Temple and Schur bounds for Mn₄ as a square with coupled diagonals

All 4 sites are Mn³⁺ (s = 2). H = Σ J Sᵢ·Sⱼ over 6 bonds (model values, cm⁻¹):
J = −8 on 1–3, 2–4
J = 7 on 2–3
J = 6 on 1–4, 3–4
J = 5 on 1–2
Bound E(S), the lowest energy of total spin S, and find the ground state's spin.

Bounds are rounded outwards (lower ones down, upper ones up), and the squared elements w and the terms of Schur's sum are rounded up. Errors and differences come from the printed numbers.

With S(…) summing spins, H is H₀ = −8 S₁·S₃ − 8 S₂·S₄ + 6 S(1,3)·S(2,4) plus V = −S₁·S₂ + S₂·S₃. If S(1,3) and S(2,4) have spins a and b, H₀ has Kambe's levels ε = −7 a(a+1) − 7 b(b+1) + 3 S(S+1) + 96. Piece by piece,
  −S₁·S₂ ≥ −2×2 = −4
  S₂·S₃ ≥ −2×(2 + 1) = −6
So V ≥ −4 − 6 = −10.

By Weyl, a sector's nth level is at least its nth ε − 10; ρ is this bound for n = 2. Its first Kambe state has ⟨H⟩ = η ≥ E, where each bond of V adds J × projection factors × the dot product of the groups it joins. V's squared elements w to other states follow from 6j symbols, and only nonzero ones are listed. Temple gives E ≥ η − Σw/(ρ − η) if η < ρ. The Schur complement gives E ≥ L if L < ρ and Σ w/(ε − 10 − L) ≤ η − L.

S = 0, 5 multiplets: (a, b) = (4, 4) at ε = −184, (3, 3) at −72, (2, 2) at 12, (1, 1) at 68, …
  η = −184 − 1×(1/2)×(1/2)×(−20) + 1×(1/2)×(1/2)×(−20) = −184, and ρ = −82.
  To (3, 3) at −72: w = (−1 − 1)²×9/7 < 5.143
  Temple: E ≥ −184 − 5.143/102 ≥ −184.0505.
  Schur: L = −184.0504 works, as 5.143/102.0504 ≤ 0.0504 ≤ 0.0504.

S = 1, 12 multiplets: (a, b) = (4, 4) at ε = −178, (3, 4) at −122, (4, 3) at −122, (3, 3) at −66, …
  η = −178 − 1×(1/2)×(1/2)×(−19) + 1×(1/2)×(1/2)×(−19) = −178, and ρ = −132.
  To (3, 4) at −122: w = (−1 − 1)²×5/16 = 1.25
  To (3, 3) at −66: w = (−1 − 1)²×135/112 < 4.822
  Temple: E ≥ −178 − 6.072/46 ≥ −178.1320.
  Schur: L = −178.0744 works, as 1.25/46.0744 + 4.822/102.0744 ≤ 0.02714 + 0.04725 = 0.07439 ≤ 0.0744.

Diagonalization certifies −184.045934 ≤ E(0) ≤ −184.045933. Errors from that upper end, relative to η − E ≈ −184 + 184.045933 = 0.045933, with Schur and Ritz keeping the lowest Kambe states exactly:
  Weyl: ≥ −194 (21671%)
  Temple: ≥ −184.0505 (9.9%)
  1 state: ≥ −184.0504 (9.7%), ≤ −184 (100%)
  2 states: ≥ −184.045936 (<0.01%), ≤ −184.045899 (0.074%)

For other spins Weyl gives E(2) ≥ −176 from (4, 4), E(3) ≥ −158 from (4, 4), E(4) ≥ −134 from (4, 4), and no less for the rest. So S = 0 is lowest, by between −178.0744 + 184.045933 = 5.971533 and −178 + 184.045934 = 6.045934 cm⁻¹.